He⁺ at 8 bohr from a dielectric, m = 1: a lower bound from the local energy, built term by term

An electron is kept in z > 0 by a hard wall, and is at distance b from a nucleus B of charge 2, fixed on the z axis at z = 8. Its distance from B's mirror image A is a. The medium behind the wall gives each charge an image of −0.5 times that charge. E is the lowest level with angular momentum 1 about the z axis. In atomic units, without the constant Coulomb energy between A and B,
  H = −∇²/2 + V, with V = 1/a − 2/b − 1/(8z).
A large variational calculation gives E ≈ −0.453913 (computed), and the continuum for this symmetry starts at −0.0078125. The task is to prove a lower bound without a basis set.

Use the prolate spheroidal coordinates λ = (a + b)/16 and μ = (a − b)/16, and let p = λ² − μ², so that λ ≥ 1, 0 ≤ μ ≤ 1 and V = −1/(64λμ) − λ/(8p) − 3μ/(8p). The lowest state is unique and has no nodes beyond those that its symmetry forces, so it is χ times a function of λ and μ, where χ = x + iy. As ∇²χ = 0, ∇²(χf) = χΔf, where Δf = ∇²f + 2∇χ·∇f/χ. Then
  |∇λ|² = (λ² − 1)/(64p), |∇μ|² = (1 − μ²)/(64p), ∇λ·∇μ = 0, Δλ = λ/(16p), Δμ = −μ/(16p).

The local energy of φ = χ exp(−S) is
  W = Hφ/φ = V + ΔS/2 − |∇S|²/2.
For any state ψ of this form, integration by parts gives ⟨ψ|H − W|ψ⟩ = ∫|∇ψ − ψ∇φ/φ|²/2 ≥ 0, so E ≥ inf W (Barta's inequality). Here S must be finite inside the region. It may have cusps, but no kink across a surface, which would add a delta function to W. W is concave in the coefficients of S, so optimizing them is a convex problem with one constraint for each configuration, and only a few constraints are active. Adding a multiple of f to S changes W at the rate Δf/2 − ∇S·∇f. It can raise the best bound by at most its coefficient times the sum of these rates, weighted by the active constraints' Lagrange multipliers. Limits are for ε → 0⁺. Where W diverges, the constraint is that its leading coefficient is not negative, and the rates are those of that coefficient. The rates use the printed coefficients. Multipliers and optimized values are only computed. The multipliers add up to 1, apart from those where W diverges, and negligible ones are left out. “Proved” means that W ≥ the bound, with its denominators cleared, was verified rigorously for all configurations by Bernstein subdivision. Proved bounds are rounded down, and the gaps and their percentages come from the bounds and E as printed.

Start with S = αλ + βμ + γ ln(λμ), for which
  W = −γ(λ² − 1)/(128λ²p) − γ(1 − μ²)/(128μ²p) − 1/(64λμ) + (α − 4)λ/(32p) − (β + 12)μ/(32p) − (γ/λ + α)²(λ² − 1)/(128p) − (1 − μ²)(γ/μ + β)²/(128p).
With γ = −0.15, β = −7.63 and α = 8.4, E ≥ −0.613 is proved, which leaves a gap of 0.16 to the computed E.
At the optimum, the active constraints are:
  (1) λ = 1/ε + 1, μ = 0.128ε (far away): W → −α²/128 − 15625γ²/32768 − 15625γ/32768 − 125/1024, multiplier 0.59
  (2) λ = 1, μ = 0.06 (between A and B, 7.5 from B): multiplier 0.41
  (3) λ = 1 + ε, μ = 1 (at B): εW → α/64 − β/64 − 1/4, multiplier 4.1
Constraint (2) lies on λ = 1, where
  W = −γ/(128μ²) − 1/(64μ) + (α − 4)/(32(1 − μ²)) − (β + 12)μ/(32(1 − μ²)) − (γ/μ + β)²/128.

Each new term comes from a scan of simple ones, with constants sized from the variational wave function. Every candidate in turn is added, with all the coefficients roughly optimized, and one is picked by how much of the gap it closes, with a penalty for a long Δf. The other candidates shown are sampled afterwards, favouring those that gain, but leaving out any that beat it or nearly tie. Pairs of the candidates shown are tried too, though some may be skipped. A pair is kept only if it looks clearly better than those tried that include the term picked and have no tiny coefficient. The search also tries dropping a term that it added earlier, or changing any constant in it. These tries are reported only when they are adopted.

Round 1. About 35 candidates are tried for a term δf, including these:
  f = 1/(1 + λ − μ), Δf = (2(λ² − μ²)/(1 + λ − μ)³ − 4(λ + μ)/(1 + λ − μ)²)/(64p).
  f = μ³, Δf = 3(μ − 3μ³)/(32p).
  f = μ²/λ, Δf = (1/λ − μ²/λ³ − 6μ²/λ)/(32p).
  f = μ⁵, Δf = 5(μ³ − 2μ⁵)/(16p).
  f = λμ², Δf = (λ − 3λμ²)/(32p).
  f = ln(1 + λμ), Δf = (μ² − λ²)/(64p(1 + λμ)²).
  f = μ²/(0.3 + μ²), Δf = (2(1 − 5μ²)/(0.3 + μ²) + 2(9μ⁴ − 5μ²)/(0.3 + μ²)² + 8(μ⁴ − μ⁶)/(0.3 + μ²)³)/(64p).
With all the coefficients optimized again:
  f | rates at (1), (2), (3) | weighted sum | best δ | bound
  1/(1 + λ − μ) | 0, 0.035, −0.031 | −0.11 | −3.6 | −0.486
  μ³ | 0, 0.0045, −0.047 | −0.19 | −0.59 | −0.527
  μ²/λ | 0, 0.034, −0.047 | −0.18 | −1.2 | −0.470
  μ⁵ | 0, 0.000044, −0.078 | −0.32 | −0.35 | −0.535
  λμ² | 0, 0.035, −0.016 | −0.051 | −0.80 | −0.571
  ln(1 + λμ) | 0.010, 0.14, 0 | 0.063 | 5.2 | −0.465
  μ²/(0.3 + μ²) | 0, 0.11, −0.0055 | 0.023 | 5.0 | −0.549
Keep ln(1 + λμ), so that S = αλ + βμ + γ ln(λμ) + δ ln(1 + λμ).
With δ = 5.2, γ = −0.12, β = −10.74 and α = 5.77, E ≥ −0.4653 is proved, which leaves a gap of 0.011.
At the optimum, the active constraints are:
  (1) λ = 1.25, μ = 1 (on the axis, 2.0 from B): multiplier 0.57
  (2) λ = 1, μ = 0.78 (between A and B, 1.8 from B): multiplier 0.36
  (3) λ = 1, μ = 0.07 (between A and B, 7.4 from B): multiplier 0.07
Constraint (1) lies on μ = 1, where
  W = −γ/(128λ²) − 1/(64λ) − δ/(128(1 + λ)²) − (β + 12)/(32(λ² − 1)) + (α − 4)λ/(32(λ² − 1)) − (γ/λ + α + δ/(1 + λ))²/128.

Round 2. About 25 candidates are tried for a term ηf, including these:
  f = ln(λ), Δf = (1/λ² + 3)/(64p).
  f = ln(0.5 + λ), Δf = (4λ/(0.5 + λ) − (λ² − 1)/(0.5 + λ)²)/(64p).
  f = 1/λ, Δf = −(1/λ³ + 1/λ)/(32p).
  f = 1/(0.3 + λ − μ), Δf = (2(λ² − μ²)/(0.3 + λ − μ)³ − 4(λ + μ)/(0.3 + λ − μ)²)/(64p).
  f = μ², Δf = (1 − 5μ²)/(32p).
  f = ln(2 − μ²), Δf = (2(5μ² − 1)/(2 − μ²) + 4(μ⁴ − μ²)/(2 − μ²)²)/(64p).
  f = μ/λ², Δf = −3(μ/λ⁴ + μ/λ²)/(32p).
With all the coefficients optimized again:
  f | rates at (1), (2), (3) | weighted sum | best η | bound
  ln(λ) | −0.049, 0.080, 0.031 | 0.0030 | 0.29 | −0.4647
  ln(0.5 + λ) | −0.034, 0.053, 0.021 | 0.0012 | 0.61 | −0.4647
  1/λ | 0.043, −0.080, −0.031 | −0.0065 | −0.17 | −0.4646
  1/(0.3 + λ − μ) | 0.093, 0.046, 0.065 | 0.074 | 0.034 | −0.4628
  μ² | −0.11, 0.11, 0.032 | −0.021 | −0.50 | −0.4602
  ln(2 − μ²) | 0.11, −0.091, −0.016 | 0.029 | 0.20 | −0.4633
  μ/λ² | 0.040, −0.062, 0.11 | 0.0082 | 0.096 | −0.4647
Keep μ², so that S = αλ + βμ + γ ln(λμ) + δ ln(1 + λμ) + ημ².
With η = −0.5, δ = 2.3, γ = −0.2, β = −8.13 and α = 7.15, E ≥ −0.4604 is proved, which leaves a gap of 0.0065.
At the optimum, the active constraints are:
  (1) λ = 1.202, μ = 0.92 (2.3 from B): multiplier 0.72
  (2) λ = 1, μ = 0.84 (between A and B, 1.3 from B): multiplier 0.22
  (3) λ = 1, μ = 0.08 (between A and B, 7.4 from B): multiplier 0.03
  (4) λ = 1/ε + 1, μ = 0.2ε (far away): W → −α²/128 − 25γ²/128 − 25γδ/384 − 25δ²/4608 − 25γ/128 − 25δ/4608 − 5/64, multiplier 0.03

Round 3. About 15 candidates are tried for a term ζf, including these:
  f = 1/(0.3 + λ − μ).
  f = μ/λ².
  f = μ⁴/λ, Δf = (6μ²/λ − μ⁴/λ³ − 15μ⁴/λ)/(32p).
  f = λμ³, Δf = λ(3μ − 7μ³)/(32p).
  f = μ⁶, Δf = 3(5μ⁴ − 9μ⁶)/(32p).
  f = ln(1.3 − μ²), Δf = (2(5μ² − 1)/(1.3 − μ²) + 4(μ⁴ − μ²)/(1.3 − μ²)²)/(64p).
  f = μ²/λ², Δf = (1/λ² − 3μ²/λ⁴ − 6μ²/λ²)/(32p).
With all the coefficients optimized again:
  f | rates at (1), (2), (3), (4) | weighted sum | best ζ | bound
  1/(0.3 + λ − μ) | 0.12, −0.17, 0.076, 0 | 0.051 | 0.024 | −0.4596
  μ/λ² | 0.0360, −0.143, 0.127, 0 | −0.0017 | no gain (meaning under about 1% of what is left to gain)
  μ⁴/λ | −0.0052, 0.097, 0.00087, 0 | 0.018 | 0.22 | −0.4565
  λμ³ | −0.0593, 0.177, 0.00629, 0 | −0.0036 | no gain
  μ⁶ | −0.021, 0.20, 0.000012, 0 | 0.029 | 0.021 | −0.4598
  ln(1.3 − μ²) | 0.024, −0.19, −0.028, 0 | −0.025 | −0.015 | −0.4599
  μ²/λ² | 0.026, −0.075, 0.036, 0 | 0.0033 | no gain
Keep μ⁴/λ, so that S = αλ + βμ + γ ln(λμ) + δ ln(1 + λμ) + ημ² + ζμ⁴/λ.
With ζ = 0.21, η = −0.8, δ = 2.74, γ = −0.186, β = −8.428 and α = 7.022, E ≥ −0.4566 is proved, which leaves a gap of 0.0027.
At the optimum, the active constraints are:
  (1) λ = 1.22, μ = 0.9 (2.6 from B): multiplier 0.771
  (2) λ = 1, μ = 0.78 (between A and B, 1.8 from B): multiplier 0.21
  (3) λ = 1/ε + 1, μ = 0.2ε (far away): W → −α²/128 − 25γ²/128 − 25γδ/384 − 25δ²/4608 − 25γ/128 − 25δ/4608 − 5/64, multiplier 0.01
  (4) λ = 1, μ = 0.08 (between A and B, 7.4 from B): multiplier 0.009
  (5) λ = 1 + ε, μ = 1 (at B): εW → α/64 − β/64 − 5ζ/64 − η/32 − 1/4, multiplier 0.6

Round 4. About 11 candidates are tried for a term κf, including these:
  f = 1/λ.
  f = 1/λ², Δf = −(3/λ⁴ + 1/λ²)/(32p).
  f = λμ³.
  f = ln(0.2 + λ² − μ²), Δf = (4(λ² − μ² − λ⁴ + μ⁴)/(0.2 + λ² − μ²)² − 2(2 − 5λ² − 5μ²)/(0.2 + λ² − μ²))/(64p).
  f = μ/λ².
With all the coefficients optimized again:
  f | rates at (1), (2), (3), (4), (5) | weighted sum | best κ | bound
  1/λ | 0.029, −0.080, 0, −0.031, −0.016 | −0.0043 | −0.026 | −0.45639
  1/λ² | 0.052, −0.16, 0, −0.063, −0.031 | −0.013 | −0.010 | −0.45638
  λμ³ | −0.0292, 0.188, 0, 0.00622, −0.0313 | −0.0018 | no gain
  ln(0.2 + λ² − μ²) | −0.12, 0.025, 0, 0.022, 0.31 | 0.099 | 0.022 | −0.45588
  μ/λ² | 0.042, −0.062, 0, 0.12, −0.047 | −0.0078 | −0.022 | −0.45637
Keep ln(0.2 + λ² − μ²), so that S = αλ + βμ + γ ln(λμ) + δ ln(1 + λμ) + ημ² + ζμ⁴/λ + κ ln(0.2 + λ² − μ²).
With κ = 0.02, ζ = 0.3, η = −1.1, δ = 2.4, γ = −0.26, β = −7.805 and α = 7.22, E ≥ −0.45594 is proved, which leaves a gap of 0.0020.

In all, S = 7.22λ − 7.805μ − 0.26 ln(λμ) + 2.4 ln(1 + λμ) − 1.1μ² + 0.3μ⁴/λ + 0.02 ln(0.2 + λ² − μ²)
gives E ≥ −0.45594. The gap is 1.3% of the first one, and 0.45% of the binding energy. Optimized, all the terms give −0.4559, and leaving out one that was added earlier would give:
  without ln(1 + λμ): −0.4691
  without μ²: −0.4626
  without μ⁴/λ: −0.4595